Closed-walk bounds for the Γ-matrix Kitaev model on a four-coordinated hexagonal net, K = (1, 1)

Spins 3/2, each with five anticommuting Hermitian matrices Γ that square to 1, sit on an infinite four-coordinated hexagonal net. Its 3D cell has six sites (A1 to A6), and A2(1,0,0) is A2 shifted by (1,0,0) cells. Each cell's twelve bonds form two symmetry classes:
class 1, K₁ = 1: A1–A2, A1–A2(1,0,0), A3–A6, A3–A6(−1,−1,0), A4–A5, A4–A5(0,1,0) (making chains)
class 2, K₂ = 1: A1–A4(0,−1,−1), A1–A6(−1,−1,0), A2–A3, A2–A5(−1,0,−1), A3–A4, A5–A6 (making chains)
A site uses a different Γ for each of its bonds in H = Σ K ΓᵢΓⱼ. Bound the ground-state energy per site, e, without assuming a flux sector.

Bounds are rounded outwards (lower ones down, upper ones up). Gaps come from the printed bounds.

Kitaev's mapping turns H into free Majorana fermions with conserved bond signs uᵢⱼ = −uⱼᵢ = ±1. For the best signs, e = −⟨|ε|⟩/2, averaged over the eigenvalues ε of Mᵢⱼ = iKuᵢⱼ. Row sums show |ε| ≤ 4. The moments μₙ = ⟨εⁿ⟩ count closed walks, and odd loops cancel against their reverses. Let w₁ be the mean product of iu around these loops, from −1 (π flux) to 1:
w₁: A3–A4–A5–A6, three squares a cell
With ΣK² = 4 at A1,
  μ₂ = 4
  μ₄ = 28 + 4w₁
  μ₆ = 232 + 72w₁
  μ₈ = 2096 + 1008w₁ + 32v
where −1 ≤ v ≤ 1 averages the six further loops a cell that 8 steps can trace.

Cauchy–Schwarz gives e ≥ −√μ₂/2 ≥ −1.0000. An even polynomial that touches t = |ε| from above at 3/2 and 5/2 uses more:
  17775 + 15244t² − 1328t⁴ + 64t⁶ − 30720t = (2t − 3)²(2t − 5)²(79 + 32t + 4t²) ≥ 0.
Averaging gives 30720⟨|ε|⟩ ≤ 56415 − 704w₁, which is at most 57119, at w₁ = −1. So e ≥ −57119/61440 > −0.9297.

For a trial sector, take u = 1 along each bond as listed, but −1 on A1–A4(0,−1,−1), repeated in every cell. Then w₁ = −1, and this sector has μ₄ = 24 and μ₆ = 160. Hölder's inequality gives e ≤ −√(μ₂³/μ₄)/2 ≤ −0.8164, and polynomials under |ε| of degree 8, 12 and 32 give −0.8705, −0.8860 and −0.9018. An uncertified band sum is −0.9037.

Any even polynomial above |ε| on [0, 4] bounds e from below once every loop is given its worst flux. A linear program picks one of each degree, and Sturm's theorem checks it. An entry keeps the bound of an earlier polynomial, of the same or a lower degree, where that is higher. The last two columns describe the uncertified optimum, and like the gap they use the loop relations.
degree | loop types | e ≥ | with loop relations | relative gap to −0.9018 | touches at t | w₁
2 | 0 | −1.0000 | −1.0000 | 11% | 2.0 | –
4 | 1 | −0.9701 | −0.9701 | 7.6% | 1.8, 4.0 | −1
6 | 1 | −0.9239 | −0.9239 | 2.5% | 1.1, 2.6 | −1
8 | 2 | −0.9239 | −0.9206 | 2.1% | 1.0, 2.6, 4.0 | −1
10 | 19 | −0.9239 | −0.9121 | 1.1% | 0.8, 2.2, 2.9 | −0.95
12 | 83 | −0.9239 | −0.9102 | 0.93% | 0.8, 2.1, 2.8, 4.0 | −0.94
14 | 335 | −0.9239 | −0.9083 | 0.72% | 0.7, 1.9, 2.7, 3.2 | −0.95
The 10146 loop relations at degree 14 are among the linear inequalities that follow when two loops' signs fix that of a third.

The best lower bound is the table's entry for degree 14 with loop relations, from a separate polynomial that isn't printed. So −0.9083 ≤ e ≤ −0.9018. At degree 14 with the loop relations, w₁ ≥ −0.3 would force e ≥ −0.9016, so over 65% of those squares have π flux.